A waveguide of width 4 with two bulges

x | 0 | 2 | 8 | 10 | 12 | 18 | 20
ceiling | 4 | 3 | 5 | 8 | 6 | 8 | 4
floor | 0 | 0 | 0 | 0 | 0 | 0 | 0

Two hard walls run straight between these heights, and level beyond them. Bound the eigenvalues λₙ of −∇² below the continuum.

Bounds are rounded outwards (lower ones down, upper ones up), and all levels with the potential V are rounded down. Gaps and percentages come from the printed numbers, and those over 300% keep two significant digits.

The continuum's edge is π²/16 = 0.6168503. A cross-section of width w costs at least V = π²/w², so the lowest level of −f″ + Vf is a lower bound. Trial states f(x) times the local transverse ground state instead see W = V + (π²(a² + ab + b²)/3 + (a − b)²/4)/w², where a and b are the floor's and ceiling's slopes. So every level of −f″ + Wf is an upper bound (Born–Huang).

x | w | a, b | Ww²
0 to 2 | 4 to 3 | 0, −1/2 | 13π²/12 + 1/16 = 10.75
2 to 8 | 3 to 5 | 0, 1/3 | 28π²/27 + 1/36 = 10.26
8 to 10 | 5 to 8 | 0, 3/2 | 7π²/4 + 9/16 = 17.83
10 to 12 | 8 to 6 | 0, −1 | 4π²/3 + 1/4 = 13.41
12 to 18 | 6 to 8 | 0, 1/3 | 28π²/27 + 1/36 = 10.26
18 to 20 | 8 to 4 | 0, −2 | 7π²/3 + 1 = 24.03

At the energy edge − κ², the solution that decays on the left starts with f′/f = κ. By Sturm, a level lies lower exactly if f has a node or ends with f′/f < −κ. In unit steps, integrate with each step's least V at κ = 0.62, and with its largest W at κ = 0.54. The integration carries unrounded values.

to x | w there | least V | f′/f | largest W | f′/f
1 | 7/2 | 0.617 | 0.620 | 0.878 | 0.692
2 | 3 | 0.806 | 0.725 | 1.195 | 0.891
3 | 10/3 | 0.888 | 0.792 | 1.140 | 0.901
4 | 11/3 | 0.734 | 0.728 | 0.924 | 0.799
5 | 4 | 0.617 | 0.649 | 0.763 | 0.696
6 | 13/3 | 0.526 | 0.576 | 0.641 | 0.602
7 | 14/3 | 0.453 | 0.509 | 0.547 | 0.518
8 | 5 | 0.395 | 0.447 | 0.471 | 0.440
9 | 13/2 | 0.234 | 0.310 | 0.713 | 0.564
10 | 8 | 0.154 | 0.174 | 0.422 | 0.425
11 | 7 | 0.154 | 0.079 | 0.274 | 0.260
12 | 6 | 0.201 | 0.045 | 0.372 | 0.244
13 | 19/3 | 0.246 | 0.056 | 0.285 | 0.163
14 | 20/3 | 0.222 | 0.043 | 0.256 | 0.079
15 | 7 | 0.201 | 0.011 | 0.231 | −0.017
16 | 22/3 | 0.184 | −0.038 | 0.209 | −0.140
17 | 23/3 | 0.168 | −0.109 | 0.191 | −0.329
18 | 8 | 0.154 | −0.213 | 0.175 | −0.747
19 | 6 | 0.154 | −0.375 | 0.667 | −1.338
20 | 4 | 0.274 | −0.529 | 1.502 | −24.7

The first ends above −0.62 with no node, so no level is below 0.2324. The second ends below −0.54, so λ₁ ≤ 0.3253. These and finer steps give these levels, where with V only the first is a bound:

step | levels with V | with W
1 | 0.2338, 0.3394, 0.5298 | 0.3231, 0.5300
1/4 | 0.2482, 0.3616, 0.5557 | 0.3034, 0.4830
1/32 | 0.2528, 0.3692, 0.5642 | 0.2981, 0.4711

Cutting off a lead 1.5 widths down with a Robin wall of coefficient κ leaves a tail that costs at least its threshold minus κ². So λₙ is at least the smaller of that and the cut region's n-th level, which finite elements bound by Lehmann–Goerisch. The same functions, with tails that decay at the rate κ, give upper bounds. Binding is the edge minus the upper bound.

n | κ | lower | upper | binding/edge | gap/binding
1 | 0.5834 | 0.276360 | 0.276362 | 55.2% | 0.00059%
2 | 0.4466 | 0.417282 | 0.417284 | 32.4% | 0.0010%
3 | 0.09864 | 0.607104 | 0.607114 | 1.58% | 0.10%

Neumann cuts at x = 0 and 20 leave level 4 at or above 0.7526, so exactly three levels lie below the edge. Of the binding energies of the first three, in steps of 1/32, V gives 107%, 124% and 540%, and W gives 94%, 73% and nothing.